Where are the electrons of W³¹⁺?

W³¹⁺ (technetium-like tungsten) has 43 electrons and a fixed nucleus, with H = Σᵢ(−½∇ᵢ² − 74/rᵢ) + W (continuum, nonrelativistic, atomic units), where W sums 1/rᵢⱼ over 903 pairs. Let n count the electrons within R of the nucleus. Bound ⟨n⟩ in an exact ground state, of energy E, for R = 0.027, 0.096, 0.29 and 0.68 bohr.

Bounds are rounded outwards (lower ones down, upper ones up). The gap and percentages come from the printed numbers.

The Hartree–Fock determinant [Kr] 4d⁷ ⁴F gives E ≤ −14791. So for any number t, a lower bound L on H + tn gives, in the ground state, t⟨n⟩ ≥ L − E ≥ L + 14791. Smearing the 43 electrons to Gaussians of width s lowers their repulsion, and their difference from a screening charge (charges q shaped like exp(−r²/a²)) has a positive Coulomb energy. Dropping that square gives Onsager's inequality W ≥ Σᵢu(rᵢ) − D, with u(r) = maxₛ[Σq erf(r/√(a² + s²))/r − 1/(√(2π)s)] and D = ΣΣqq′/√(π(a² + a′²)). That leaves independent electrons, whose lowest levels we add up. At t = 0, (q, a) = (1.7, 0.02), (5.4, 0.055), (16.2, 0.14), (19.6, 0.37) gives D ≤ 3810.61 (the unrounded sum of self-energies near 57.6, 212, 748, 414 and cross terms near 177, 220, 101, 656, 319, 906). At a few radii, with one term for each Gaussian and the smeared electron's self-energy last, adding the terms as rounded:

r | best s | u(r) | screened charge 74 − ru
0.01 | 0.014 | 74 + 106 + 130 + 60 − 28 = 342 | 70.6
0.02 | 0.016 | 62 + 102 + 129 + 60 − 25 = 328 | 67.4
0.05 | 0.025 | 33.1 + 81.9 + 123.4 + 59.3 − 16.0 = 281.7 | 59.9
0.1 | 0.040 | 17.0 + 52.0 + 108.3 + 58.0 − 10.0 = 225.3 | 51.5
0.2 | 0.068 | 8.5 + 27.0 + 75.4 + 53.7 − 5.9 = 158.7 | 42.3
0.5 | 0.17 | 3.40 + 10.80 + 32.36 + 35.97 − 2.35 = 80.18 | 33.9
1 | 0.40 | 1.70 + 5.40 + 16.19 + 19.41 − 1.00 = 41.70 | 32.3

Lower bounds on the filled levels of −½∇² − 74/r + u are 1s² −2411.68, 2s² −438.44, 2p⁶ −423.65, 3s² −135.56, 3p⁶ −128.54, 3d¹⁰ −115.18, 4s² −57.83, 4p⁶ −54.74, 4d⁷ −49.08, so E ≥ −11223.96 − 3810.61 ≥ −15035. That gap, 244 or 1.6% of the upper bound's size, gets divided by t, so t can't be small, while a large t distorts the atom.

The term tn is a barrier of radius R for t > 0, which bounds the count from below, and a well for t < 0, which bounds it from above. The screening is refitted each time. The table has the best t tried from a round series, and, if that gives information, a smaller and a larger one.

R | t | L | count
0.027 | 500 | −14089 | ≥ 1.4
0.027 | 1000 | −13228 | ≥ 1.5
0.027 | 2000 | −11804 | ≥ 1.4
0.027 | −500 | −16073 | ≤ 2.6
0.027 | −1000 | −17215 | ≤ 2.5
0.027 | −2000 | −19935 | ≤ 2.6
0.096 | 100 | −14064 | ≥ 7.2
0.096 | 200 | −13177 | ≥ 8.0
0.096 | 500 | −11200 | ≥ 7.1
0.096 | −100 | −16099 | ≤ 13.1
0.096 | −200 | −17273 | ≤ 12.5
0.096 | −500 | −21606 | ≤ 13.7
0.29 | 30 | −14206 | ≥ 19.5
0.29 | 70 | −13164 | ≥ 23.2
0.29 | 150 | −11650 | ≥ 20.9
0.29 | −20 | −15606 | ≤ 40.8
0.29 | −50 | −16517 | ≤ 34.6
0.29 | −100 | −18352 | ≤ 35.7
0.68 | 20 | −14207 | ≥ 29.2
0.68 | 50 | −13175 | ≥ 32.3
0.68 | 100 | −11743 | ≥ 30.4
0.68 | −700 | −45093 | ≤ 43.3 (no information)

For the barrier of height 1000 and radius 0.027, (q, a) = (1.4, 0.021), (5.4, 0.059), (16.3, 0.14), (19.9, 0.38) gives D ≤ 3680.84 and, per electron, the lower bounds 1s² −1730.06, 2p⁶ −396.90, 2s² −387.39, 3s² −125.33, 3p⁶ −122.52, 3d¹⁰ −117.08, 4s² −54.76, 4p⁶ −52.89, 4d⁷ −49.63, so H + tn ≥ −9547.15 − 3680.84 ≥ −13228. Hence ⟨n⟩ ≥ (−13228 + 14791)/1000 ≥ 1.5.

For the well of depth 1000 and radius 0.027, (q, a) = (1.8, 0.018), (5.6, 0.049), (16.6, 0.14), (18.9, 0.37) gives D ≤ 3979.95 and, per electron, the lower bounds 1s² −3185.15, 2p⁶ −476.34, 2s² −472.35, 3s² −142.05, 3p⁶ −139.96, 3d¹⁰ −113.01, 4s² −59.76, 4p⁶ −58.14, 4d⁷ −48.51, so H + tn ≥ −13234.93 − 3979.95 ≥ −17215. Hence ⟨n⟩ ≤ (−17215 + 14791)/(−1000) ≤ 2.5.

Taking the best rows, and that the count lies between 0 and 43:

R | subshells with ⟨r⟩ < R | determinant's count | certified count | enclosed charge 74 − ⟨n⟩
0.027 | 1s | 2.0 | 1.5 to 2.5 | 71.5 to 72.5
0.096 | 1s 2s 2p | 10.0 | 8.0 to 12.5 | 61.5 to 66.0
0.29 | 1s 2s 2p 3s 3p 3d | 27.9 | 23.2 to 34.6 | 39.4 to 50.8
0.68 | 1s 2s 2p 3s 3p 3d 4s 4p 4d | 42.0 | 32.3 to 43.0 | 31.0 to 41.7

The intervals span 50%, 45%, 41% and 25% of the determinant's counts. On average at most 10.7 electrons lie beyond 0.68 bohr.